What an optimal T2′ certificate looks like

Example 1: diphosphene with its P1–P2 bond stretched to 2.75 Å, in cc-pVDZ

Diphosphene (H₂P₂, SMILES P=P, with its heavy atoms numbered from the left), with its P1–P2 bond stretched from 2.02 to 2.75 Å. Its nuclei are fixed at these points, in Å:
P1 0.146 −1.367 0
P2 −0.146 1.367 0
H3 −1.232 −1.633 0
H4 1.232 1.633 0
We keep 12 electrons in 36 localized RHF/cc-pVDZ orbitals, and freeze 20 core electrons. Filled in Hartree–Fock: 1 = s(P1), 2 = σ(P1–P2), 3 = πz(P1–P2), 4 = σ(P1–H3), 5 = s(P2), 6 = σ(P2–H4). Empty: 7 = σ*(P1–P2), 8 = πz*(P1–P2), 9 = σ*(P1–H3), 10 = σ*(P2–H4). Outer (empty, and beyond the valence shells): 11–19 = s, px, py, pz, dxy, dyz, dz², dxz, dx²−y² on P1; 20–28 = s, px, py, pz, dxy, dyz, dz², dxz, dx²−y² on P2; 29–32 = s, px, py, pz on H3; 33–36 = s, px, py, pz on H4.

H is the Hamiltonian in these orbitals, defined by its integrals rounded to doubles, and E₀ is its lowest singlet energy, in this finite basis and not the continuum. Energies are in millihartree, measured from the Hartree–Fock energy, rounded to −682.49595 hartree. Hartree–Fock means the solution that our iterations reach, which need not be the lowest. Bounds are proved, rounding errors included, and other numbers are only computed. The bounds are rounded outwards, and the windows between them come from the printed numbers. A solve can stop short of its optimum, usually by under 0.1 millihartree, so two solves of the same program can differ slightly.

A lower bound L comes from a semidefinite program that writes H − L as a sum of squares, plus terms that vanish at this electron number and spin. The P, Q and G conditions supply the squares O†O in which O is a sum of terms a_p a_q (P), of terms a†_p a†_q (Q), or of terms a†_p a_q and a constant (G). The T2′ condition supplies (C + u)†(C + u) + (C + v)(C + v)†, whose three-body parts cancel. Here C is a sum of cubic terms a†_p a_q a_r, and u and v are sums of single annihilators. We use the doublet part of T2′, in which C has spin ½ and is a sum of terms E_pq a_r, where E_pq = a†_p↑ a_q↑ + a†_p↓ a_q↓. The dual program minimizes the energy over one- and two-electron density matrices that give the vanishing terms a zero mean and no allowed square a negative one. No real state need have these relaxed density matrices. A square's mean is a quadratic form in its coefficients, so each condition says that this form's matrix has no negative eigenvalue. To write it, we normal-order the terms with respect to Hartree–Fock, and count distinct products of spin-orbital operators as orthonormal.

An upper bound comes from a trial state, for which we try two or more choices of orbitals and starting point, suggested by a rough solve with T2′, and keep the most promising. Apart from the bound, we compute the state's second-order perturbation correction, from a random sample of its terms if there are too many to sum. After the rough solve, each solve starts near the trial state's density matrices or from an earlier solution, so a relaxed value that hardly affects the lower bound can stay too close to the trial state's.

A selected-CI trial state of about 500,000 determinants in localized orbitals gives E₀ ≤ −332.7, and second-order perturbation theory would lower its energy by 6.7. P, Q and G give E₀ ≥ −428.0, so the window between the bounds is 95.3 wide. Adding T2′ gives E₀ ≥ −346.6, a window of 13.9.

Where the energy is. The pair energy of two occupied orbitals is the mean of the terms of H that move an electron from each into the empty orbitals.
pair (a selection) | in the trial state | relaxed, with P, Q and G | relaxed, with T2′ too
1,2: s(P1), σ(P1–P2) | −11.3 | −14.8 | −12.3
2,2: σ(P1–P2), σ(P1–P2) | −23.3 | −30.8 | −24.2
2,3: σ(P1–P2), πz(P1–P2) | −27.2 | −37.1 | −28.8
3,3: πz(P1–P2), πz(P1–P2) | −44.7 | −47.6 | −44.1
3,5: πz(P1–P2), s(P2) | −11.9 | −15.7 | −12.5
4,4: σ(P1–H3), σ(P1–H3) | −25.5 | −32.9 | −26.6
5,5: s(P2), s(P2) | −19.4 | −29.4 | −20.8

Where the slack is. The certificate isn't unique, since a conserved quantity such as N̂ times an annihilator can be moved between C and u and v. We move all of those out of C, which makes its coefficients traceless. A block's weight is the sum of its squared coefficients, its rank counts its orthogonal squares that weigh over 1 millihartree, and its slack is the mean of its squares in the trial state. The slacks add up to the window, apart from rounding. A spin multiplet of squares counts once in the rank, and in full in the weight. With T2′, the ranks can depend on how many squares our solver starts with, and need not be what the optimum requires. With P, Q and G alone:
block | rank | weight | slack
singlet P | 465 | 35000 | 17.34
triplet P | 379 | 70000 | 11.54
singlet Q | 11 | 530 | 3.17
triplet Q | 0 | under 1 | 0.00
singlet G | 171 | 38000 | 45.57
triplet G | 104 | 19000 | 17.55
With T2′:
block | rank | weight | slack
singlet P | 176 | 13000 | 0.40
triplet P | 94 | 9000 | 0.03
singlet Q | 2 | 87 | 0.08
triplet Q | 0 | under 1 | 0.00
singlet G | 25 | 4400 | 1.90
triplet G | 1 | 3.3 | 0.00
T2′ | 43 | 55000 | 11.46

Dressed annihilators. The Hartree–Fock state is annihilated by a_s if s is empty and by a†_s if s is filled. So call a_s the leading term of s, in u if s is empty and in v if it is filled. Let Z be the Gram matrix of the T2′ squares' coefficients, shared equally between the two spins, and let W be its block on the leading terms. Column s of Z W⁻¹ defines a square τ_s with the coefficient 1 on the leading term of s and 0 on the other leading terms. With no repulsion, W could be f − μ on the empty orbitals and μ − f on the filled ones, for the Fock matrix f and a Fermi level μ. The table compares them, for the valence orbitals and one outer orbital of each type. It then gives, in thousandths, the trial state's mean of the leading term's square alone (n_s or 1 − n_s, for one spin), its mean of τ_s, and the mean of τ_s at the relaxed density matrices of P, Q and G, where a negative value is a violation. We start the solver with each W_ss near |f_ss − μ|. We stop it once the bound has settled, so a W_ss that hardly affects the bound can still be well off its optimal value.
orbital (a selection) | f_ss | W_ss | leading term alone | τ_s | τ_s, relaxed
1 s(P1) | −599 | 215 | 29.4 | 2.54 | −15.5
2 σ(P1–P2) | −415 | 103 | 74.2 | 4.74 | −23.8
3 πz(P1–P2) | −282 | 34 | 232.9 | 6.92 | −32.2
4 σ(P1–H3) | −631 | 259 | 21.2 | 1.30 | −10.2
5 s(P2) | −599 | 215 | 29.4 | 2.53 | −15.6
6 σ(P2–H4) | −631 | 259 | 21.2 | 1.30 | −10.2
7 σ*(P1–P2) | 68 | 78 | 75.2 | 4.37 | −22.7
8 πz*(P1–P2) | −39 | 13 | 224.2 | 11.25 | −42.9
9 σ*(P1–H3) | 375 | 324 | 16.0 | 0.69 | −6.5
10 σ*(P2–H4) | 375 | 324 | 16.0 | 0.69 | −6.5
11 outer s(P1) | 698 | 633 | 2.5 | 0.18 | −0.6
12 outer px(P1) | 652 | 592 | 2.3 | 0.22 | −0.4
15 outer dxy(P1) | 778 | 683 | 4.7 | 0.35 | −3.4
29 outer s(H3) | 540 | 462 | 1.3 | 0.16 | 0.1
30 outer px(H3) | 2058 | 1737 | 1.1 | 0.08 | −0.2

Off the diagonal:
orbitals (a selection) | f_st | W_st
1,4 (occupied) | −154 | 124
2,5 (occupied) | −97 | 68
2,6 (occupied) | −49 | 37
19,30 (empty) | −309 | −271
27,36 (empty) | −276 | −230
10,33 (empty) | 238 | 182
15,31 (empty) | 235 | 200

Double excitations. If the state has the amplitude t on the excitation i↑ j↓ → a↑ b↓, then to first order τ_a needs the term −t E_bj a_i and τ_i the term t E_jb a_a, in order to vanish on it. First-order perturbation theory with the diagonal of f gives t = −(ai|bj)/Δ, where Δ = f_aa + f_bb − f_ii − f_jj. The trial state's counterpart is ⟨a†_a↑ a†_b↓ a_j↓ a_i↑⟩.
i,j → a,b (a selection) | (ai|bj) | Δ | first-order t | trial state | coefficient in τ_a | in τ_i
1,1 → 8,8: s(P1), s(P1) → πz*(P1–P2), πz*(P1–P2) | 43 | 1120 | −0.038 | −0.023 | 0.039 | −0.082
1,1 → 9,19: s(P1), s(P1) → σ*(P1–H3), outer dx²−y²(P1) | −31 | 2561 | 0.012 | 0.021 | −0.020 | 0.019
1,1 → 15,15: s(P1), s(P1) → outer dxy(P1), outer dxy(P1) | 54 | 2754 | −0.020 | −0.024 | 0.023 | −0.018
1,3 → 7,16: s(P1), πz(P1–P2) → σ*(P1–P2), outer dyz(P1) | 30 | 1641 | −0.018 | −0.020 | 0.027 | −0.020
2,2 → 7,7: σ(P1–P2), σ(P1–P2) → σ*(P1–P2), σ*(P1–P2) | 102 | 966 | −0.106 | −0.169 | 0.193 | −0.165
2,3 → 7,8: σ(P1–P2), πz(P1–P2) → σ*(P1–P2), πz*(P1–P2) | 87 | 726 | −0.120 | −0.091 | 0.177 | −0.155
2,5 → 7,7: σ(P1–P2), s(P2) → σ*(P1–P2), σ*(P1–P2) | −4 | 1150 | 0.003 | 0.034 | −0.038 | 0.030
3,2 → 7,8: πz(P1–P2), σ(P1–P2) → σ*(P1–P2), πz*(P1–P2) | 12 | 726 | −0.017 | −0.075 | 0.053 | −0.063
3,3 → 7,7: πz(P1–P2), πz(P1–P2) → σ*(P1–P2), σ*(P1–P2) | 13 | 700 | −0.019 | −0.020 | 0.051 | −0.012
3,3 → 8,8: πz(P1–P2), πz(P1–P2) → πz*(P1–P2), πz*(P1–P2) | 115 | 486 | −0.237 | −0.367 | 0.538 | −0.370
4,4 → 9,9: σ(P1–H3), σ(P1–H3) → σ*(P1–H3), σ*(P1–H3) | 123 | 2012 | −0.061 | −0.084 | 0.077 | −0.079
4,4 → 31,31: σ(P1–H3), σ(P1–H3) → outer py(H3), outer py(H3) | 93 | 4506 | −0.021 | −0.024 | 0.024 | −0.014
5,2 → 7,28: s(P2), σ(P1–P2) → σ*(P1–P2), outer dx²−y²(P2) | 26 | 2070 | −0.013 | −0.021 | 0.021 | −0.013
5,3 → 8,26: s(P2), πz(P1–P2) → πz*(P1–P2), outer dz²(P2) | −35 | 1649 | 0.021 | 0.030 | −0.040 | 0.022
5,5 → 7,7: s(P2), s(P2) → σ*(P1–P2), σ*(P1–P2) | 42 | 1334 | −0.031 | −0.036 | 0.041 | −0.064
5,5 → 10,10: s(P2), s(P2) → σ*(P2–H4), σ*(P2–H4) | 45 | 1948 | −0.023 | −0.036 | 0.039 | −0.041
5,5 → 27,27: s(P2), s(P2) → outer dxz(P2), outer dxz(P2) | 52 | 2658 | −0.020 | −0.024 | 0.022 | −0.020
5,5 → 28,28: s(P2), s(P2) → outer dx²−y²(P2), outer dx²−y²(P2) | 51 | 3174 | −0.016 | −0.022 | 0.020 | −0.015
5,6 → 10,10: s(P2), σ(P2–H4) → σ*(P2–H4), σ*(P2–H4) | −13 | 1980 | 0.007 | 0.023 | −0.024 | 0.025
6,6 → 33,33: σ(P2–H4), σ(P2–H4) → outer s(H4), outer s(H4) | 44 | 2342 | −0.019 | −0.021 | 0.023 | −0.015
6,6 → 36,36: σ(P2–H4), σ(P2–H4) → outer pz(H4), outer pz(H4) | 93 | 4448 | −0.021 | −0.025 | 0.024 | −0.015

Other terms. These are the largest coefficients of E_pq a_r in some of the τ_s. Before each we give the integral (sr|pq), to which its product with a†_s contributes.

τ_6, led by σ(P2–H4):
p,q,r | (sr|pq) | coefficient
35,35,6: outer py(H4), outer py(H4), σ(P2–H4) | 615 | −0.33
36,36,6: outer pz(H4), outer pz(H4), σ(P2–H4) | 614 | −0.32
34,34,6: outer px(H4), outer px(H4), σ(P2–H4) | 622 | −0.27
36,36,10: outer pz(H4), outer pz(H4), σ*(P2–H4) | −157 | 0.16
33,33,6: outer s(H4), outer s(H4), σ(P2–H4) | 378 | −0.16
35,35,10: outer py(H4), outer py(H4), σ*(P2–H4) | −157 | 0.16
34,34,10: outer px(H4), outer px(H4), σ*(P2–H4) | −148 | 0.15
6,6,6: σ(P2–H4), σ(P2–H4), σ(P2–H4) | 609 | −0.15

τ_7, led by σ*(P1–P2):
p,q,r | (sr|pq) | coefficient
7,2,2: σ*(P1–P2), σ(P1–P2), σ(P1–P2) | 102 | 0.19
1,1,2: s(P1), s(P1), σ(P1–P2) | 106 | 0.18
5,5,2: s(P2), s(P2), σ(P1–P2) | −106 | −0.18
8,3,2: πz*(P1–P2), πz(P1–P2), σ(P1–P2) | 87 | 0.18
3,8,2: πz(P1–P2), πz*(P1–P2), σ(P1–P2) | 87 | 0.17
15,15,2: outer dxy(P1), outer dxy(P1), σ(P1–P2) | 104 | 0.16
24,24,2: outer dxy(P2), outer dxy(P2), σ(P1–P2) | −104 | −0.16
7,2,13: σ*(P1–P2), σ(P1–P2), outer py(P1) | −38 | 0.16

τ_9, led by σ*(P1–H3):
p,q,r | (sr|pq) | coefficient
31,4,31: outer py(H3), σ(P1–H3), outer py(H3) | −67 | −0.12
32,4,32: outer pz(H3), σ(P1–H3), outer pz(H3) | −68 | −0.11
32,32,9: outer pz(H3), outer pz(H3), σ*(P1–H3) | 533 | 0.10
31,31,9: outer py(H3), outer py(H3), σ*(P1–H3) | 534 | 0.09
31,31,4: outer py(H3), outer py(H3), σ(P1–H3) | −157 | −0.08
9,4,4: σ*(P1–H3), σ(P1–H3), σ(P1–H3) | 123 | 0.08
1,1,1: s(P1), s(P1), s(P1) | −26 | −0.07
4,4,9: σ(P1–H3), σ(P1–H3), σ*(P1–H3) | 518 | 0.07

How the squares rebuild H. The term a†_s↑ a†_p↓ a_q↓ a_r↑ has the coefficient (sr|pq) in H. The T2′ squares supply it through products of a cubic term with a single operator from u or v, which can carry any of the four indices, and through products of two cubic terms. Up to rounding, the parts in each row add up to the integral.
integral (a selection) | value | single s | single r | single p | single q | two cubic terms | P | Q and G
(1,2|1,7) | 33 | 12 | 0 | 10 | 2 | 2 | 1 | 5
(2,3|2,3) | 22 | 6 | 0 | 6 | 0 | 4 | 2 | 3
(2,5|2,5) | 28 | 0 | 9 | 0 | 9 | −1 | 1 | 10
(3,5|8,5) | −38 | 0 | −14 | −1 | −14 | −2 | −1 | −5
(3,5|8,26) | −34 | −1 | −6 | 0 | −12 | −6 | 0 | −9
(3,5|20,23) | 41 | 5 | 11 | 11 | 0 | 8 | 0 | 6
(3,8|3,8) | 115 | 15 | 9 | 15 | 9 | 50 | 4 | 14
(6,10|6,10) | 123 | 18 | 29 | 18 | 29 | 7 | 16 | 7
(6,35|10,35) | −67 | −7 | −26 | 0 | −24 | 4 | −14 | 0
(6,36|10,36) | −68 | −7 | −27 | 0 | −22 | 4 | −16 | 0
(10,34|10,34) | 77 | −2 | 20 | −2 | 20 | −7 | 47 | −1
(11,14|11,14) | 64 | 3 | 5 | 3 | 5 | 6 | 37 | 5

Example 2: diphosphene with its H3–P1–P2–H4 dihedral at 125°, in 6-31G*

The definitions and methods carry over from above, with every symbol now referring to this example.

Diphosphene (H₂P₂, SMILES P=P, with its heavy atoms numbered from the left), turned about its P1–P2 bond so that the dihedral H3–P1–P2–H4 is 125° (from 180°). Its nuclei are fixed at these points, in Å:
P1 0.105 −1.002 −0.04
P2 −0.105 1.002 −0.04
H3 −1.116 −1.249 0.605
H4 1.116 1.249 0.605
We keep 12 electrons in 30 localized RHF/6-31G* orbitals, and freeze 20 core electrons. Filled in Hartree–Fock: 1 = sp(P1), 2 = σ(P1–P2), 3 = π(P1–P2), 4 = σ(P1–H3), 5 = sp(P2), 6 = σ(P2–H4). Empty: 7 = σ*(P1–P2), 8 = π*(P1–P2), 9 = σ*(P1–H3), 10 = σ*(P2–H4). Outer (empty, and beyond the valence shells): 11–19 = s, px, py, pz, dxy, dyz, dz², dxz, dx²−y² on P1; 20–28 = s, px, py, pz, dxy, dyz, dz², dxz, dx²−y² on P2; 29 = s on H3; 30 = s on H4.

Energies are in millihartree, measured from the Hartree–Fock energy, rounded to −682.52357 hartree.

A selected-CI trial state of about 1.5 million determinants in localized orbitals gives E₀ ≤ −256.2, and second-order perturbation theory would lower its energy by 4.1. P, Q and G give E₀ ≥ −347.4, so the window between the bounds is 91.2 wide. Adding T2′ gives E₀ ≥ −265.0, a window of 8.8.

Where the energy is.
pair (a selection) | in the trial state | relaxed, with P, Q and G | relaxed, with T2′ too
1,2: sp(P1), σ(P1–P2) | −7.9 | −10.2 | −8.4
1,3: sp(P1), π(P1–P2) | −12.8 | −15.7 | −13.2
1,4: sp(P1), σ(P1–H3) | −8.2 | −10.8 | −8.8
1,5: sp(P1), sp(P2) | −1.1 | −1.4 | −1.2
2,2: σ(P1–P2), σ(P1–P2) | −14.6 | −24.2 | −15.3
2,3: σ(P1–P2), π(P1–P2) | −20.6 | −26.7 | −21.2
2,6: σ(P1–P2), σ(P2–H4) | −5.9 | −9.2 | −6.5
3,3: π(P1–P2), π(P1–P2) | −28.4 | −32.7 | −29.0
3,6: π(P1–P2), σ(P2–H4) | −7.2 | −9.9 | −7.6
4,4: σ(P1–H3), σ(P1–H3) | −19.9 | −26.5 | −20.5
5,5: sp(P2), sp(P2) | −21.1 | −29.7 | −21.9

Where the slack is. With P, Q and G alone:
block | rank | weight | slack
singlet P | 304 | 23000 | 15.30
triplet P | 235 | 38000 | 11.66
singlet Q | 13 | 810 | 4.56
triplet Q | 1 | 4.7 | 0.04
singlet G | 141 | 27000 | 42.99
triplet G | 86 | 12000 | 16.58
With T2′:
block | rank | weight | slack
singlet P | 106 | 7100 | 0.23
triplet P | 57 | 3400 | 0.02
singlet Q | 2 | 98 | 0.06
triplet Q | 0 | under 1 | 0.00
singlet G | 19 | 2600 | 1.15
triplet G | 2 | 6.7 | 0.00
T2′ | 31 | 37000 | 7.27

Dressed annihilators. Here W is nearly singular, so in forming the τ_s we don't count the leading term of 8.
orbital (a selection) | f_ss | W_ss | leading term alone | τ_s | τ_s, relaxed
1 sp(P1) | −533 | 205 | 27.4 | 1.85 | −3.9
2 σ(P1–P2) | −682 | 330 | 23.6 | 1.23 | −15.4
3 π(P1–P2) | −346 | 89 | 101.0 | 3.04 | −16.5
4 σ(P1–H3) | −626 | 302 | 20.7 | 0.94 | −7.9
5 sp(P2) | −533 | 205 | 27.4 | 1.85 | −3.9
6 σ(P2–H4) | −626 | 302 | 20.7 | 0.94 | −7.9
7 σ*(P1–P2) | 290 | 239 | 21.3 | 0.76 | −10.2
8 π*(P1–P2) | 22 | 24 | 97.9 | – | –
9 σ*(P1–H3) | 380 | 322 | 18.8 | 0.53 | −7.4
10 σ*(P2–H4) | 380 | 322 | 18.8 | 0.53 | −7.4
11 outer s(P1) | 524 | 483 | 2.9 | 0.15 | −0.9
12 outer px(P1) | 459 | 425 | 2.9 | 0.18 | −0.3
15 outer dxy(P1) | 953 | 833 | 4.2 | 0.20 | −3.1
29 outer s(H3) | 983 | 889 | 1.4 | 0.08 | 0.1

Off the diagonal:
orbitals (a selection) | f_st | W_st
2,5 (occupied) | −139 | 115
5,6 (occupied) | −127 | 109
2,4 (occupied) | −96 | 82
3,6 (occupied) | −35 | 30
9,29 (empty) | 327 | 273
19,28 (empty) | −195 | −177
16,25 (empty) | 190 | 159
15,24 (empty) | 169 | 143

Double excitations.
i,j → a,b (a selection) | (ai|bj) | Δ | first-order t | trial state | coefficient in τ_a | in τ_i
1,1 → 8,8: sp(P1), sp(P1) → π*(P1–P2), π*(P1–P2) | 42 | 1110 | −0.038 | −0.042 | – | −0.087
1,1 → 9,19: sp(P1), sp(P1) → σ*(P1–H3), outer dx²−y²(P1) | −33 | 2571 | 0.013 | 0.022 | −0.022 | 0.018
1,1 → 11,11: sp(P1), sp(P1) → outer s(P1), outer s(P1) | 35 | 2114 | −0.017 | −0.020 | 0.020 | −0.013
1,1 → 15,15: sp(P1), sp(P1) → outer dxy(P1), outer dxy(P1) | 56 | 2972 | −0.019 | −0.022 | 0.022 | −0.014
1,3 → 8,8: sp(P1), π(P1–P2) → π*(P1–P2), π*(P1–P2) | −2 | 923 | 0.002 | −0.018 | – | −0.012
2,2 → 7,7: σ(P1–P2), σ(P1–P2) → σ*(P1–P2), σ*(P1–P2) | 84 | 1944 | −0.043 | −0.053 | 0.057 | −0.056
2,3 → 7,8: σ(P1–P2), π(P1–P2) → σ*(P1–P2), π*(P1–P2) | 68 | 1340 | −0.051 | −0.051 | 0.066 | −0.070
3,2 → 7,8: π(P1–P2), σ(P1–P2) → σ*(P1–P2), π*(P1–P2) | 14 | 1340 | −0.010 | −0.023 | 0.015 | −0.021
3,3 → 8,8: π(P1–P2), π(P1–P2) → π*(P1–P2), π*(P1–P2) | 97 | 736 | −0.132 | −0.241 | – | −0.253
3,3 → 8,10: π(P1–P2), π(P1–P2) → π*(P1–P2), σ*(P2–H4) | 2 | 1094 | −0.002 | −0.025 | – | −0.034
3,6 → 8,8: π(P1–P2), σ(P2–H4) → π*(P1–P2), π*(P1–P2) | 2 | 1016 | −0.002 | 0.022 | – | 0.026
3,6 → 8,10: π(P1–P2), σ(P2–H4) → π*(P1–P2), σ*(P2–H4) | −21 | 1374 | 0.015 | 0.019 | – | 0.021
4,3 → 8,9: σ(P1–H3), π(P1–P2) → π*(P1–P2), σ*(P1–H3) | 8 | 1374 | −0.006 | −0.019 | – | −0.016
4,4 → 9,9: σ(P1–H3), σ(P1–H3) → σ*(P1–H3), σ*(P1–H3) | 127 | 2012 | −0.063 | −0.090 | 0.081 | −0.082
4,4 → 29,29: σ(P1–H3), σ(P1–H3) → outer s(H3), outer s(H3) | 72 | 3218 | −0.022 | −0.024 | 0.024 | −0.013
5,3 → 8,26: sp(P2), π(P1–P2) → π*(P1–P2), outer dz²(P2) | −30 | 1877 | 0.016 | 0.023 | – | 0.014
5,5 → 7,7: sp(P2), sp(P2) → σ*(P1–P2), σ*(P1–P2) | 37 | 1646 | −0.022 | −0.032 | 0.035 | −0.041
5,5 → 8,25: sp(P2), sp(P2) → π*(P1–P2), outer dyz(P2) | −26 | 2033 | 0.013 | 0.019 | – | 0.020
5,5 → 10,10: sp(P2), sp(P2) → σ*(P2–H4), σ*(P2–H4) | 42 | 1826 | −0.023 | −0.038 | 0.039 | −0.043
5,5 → 28,28: sp(P2), sp(P2) → outer dx²−y²(P2), outer dx²−y²(P2) | 53 | 3316 | −0.016 | −0.021 | 0.021 | −0.012
5,6 → 10,10: sp(P2), σ(P2–H4) → σ*(P2–H4), σ*(P2–H4) | −11 | 1919 | 0.006 | 0.022 | −0.023 | 0.020

Other terms.

τ_2, led by σ(P1–P2):
p,q,r | (sr|pq) | coefficient
15,15,7: outer dxy(P1), outer dxy(P1), σ*(P1–P2) | 90 | −0.09
24,24,7: outer dxy(P2), outer dxy(P2), σ*(P1–P2) | −90 | 0.09
17,17,7: outer dz²(P1), outer dz²(P1), σ*(P1–P2) | 89 | −0.09
26,26,7: outer dz²(P2), outer dz²(P2), σ*(P1–P2) | −89 | 0.09
16,16,7: outer dyz(P1), outer dyz(P1), σ*(P1–P2) | 90 | −0.09
25,25,7: outer dyz(P2), outer dyz(P2), σ*(P1–P2) | −90 | 0.09
27,27,7: outer dxz(P2), outer dxz(P2), σ*(P1–P2) | −89 | 0.08
18,18,7: outer dxz(P1), outer dxz(P1), σ*(P1–P2) | 89 | −0.08

τ_7, led by σ*(P1–P2):
p,q,r | (sr|pq) | coefficient
1,1,2: sp(P1), sp(P1), σ(P1–P2) | 77 | 0.08
5,5,2: sp(P2), sp(P2), σ(P1–P2) | −77 | −0.08
8,3,2: π*(P1–P2), π(P1–P2), σ(P1–P2) | 68 | 0.07
1,1,1: sp(P1), sp(P1), sp(P1) | −21 | −0.06
5,5,5: sp(P2), sp(P2), sp(P2) | 21 | 0.06
15,15,2: outer dxy(P1), outer dxy(P1), σ(P1–P2) | 90 | 0.06
24,24,2: outer dxy(P2), outer dxy(P2), σ(P1–P2) | −90 | −0.06
3,8,2: π(P1–P2), π*(P1–P2), σ(P1–P2) | 68 | 0.06

τ_24, led by outer dxy(P2):
p,q,r | (sr|pq) | coefficient
5,5,5: sp(P2), sp(P2), sp(P2) | −44 | −0.03
5,5,24: sp(P2), sp(P2), outer dxy(P2) | 476 | 0.03
28,28,24: outer dx²−y²(P2), outer dx²−y²(P2), outer dxy(P2) | 527 | 0.03
6,6,2: σ(P2–H4), σ(P2–H4), σ(P1–P2) | −41 | −0.02
7,2,24: σ*(P1–P2), σ(P1–P2), outer dxy(P2) | −90 | −0.02
24,5,5: outer dxy(P2), sp(P2), sp(P2) | 56 | 0.02
8,3,24: π*(P1–P2), π(P1–P2), outer dxy(P2) | −88 | −0.02
27,27,24: outer dxz(P2), outer dxz(P2), outer dxy(P2) | 507 | 0.02

How the squares rebuild H.
integral (a selection) | value | single s | single r | single p | single q | two cubic terms | P | Q and G
(2,3|2,3) | 39 | 12 | 2 | 12 | 2 | 3 | 1 | 7
(2,3|2,25) | −29 | −7 | −1 | −7 | −10 | −2 | 0 | −3
(3,5|3,5) | 28 | −1 | 12 | −1 | 12 | 0 | 1 | 5
(3,5|8,5) | −34 | 1 | −13 | −1 | −14 | −2 | −1 | −3
(3,5|20,23) | 31 | 9 | 10 | 5 | 0 | 5 | 1 | 2
(3,8|3,8) | 97 | 23 | 4 | 23 | 4 | 30 | 3 | 11
(4,9|4,9) | 127 | 23 | 31 | 23 | 31 | −2 | 14 | 9
(4,9|29,9) | −60 | −30 | −2 | −11 | −16 | 9 | −13 | 4
(4,29|9,29) | −74 | −9 | −27 | −1 | −25 | 1 | −12 | −1
(9,29|9,29) | 86 | 1 | 2 | 1 | 2 | −1 | 82 | 1
(20,23|20,23) | 59 | 2 | 1 | 2 | 1 | 8 | 41 | 3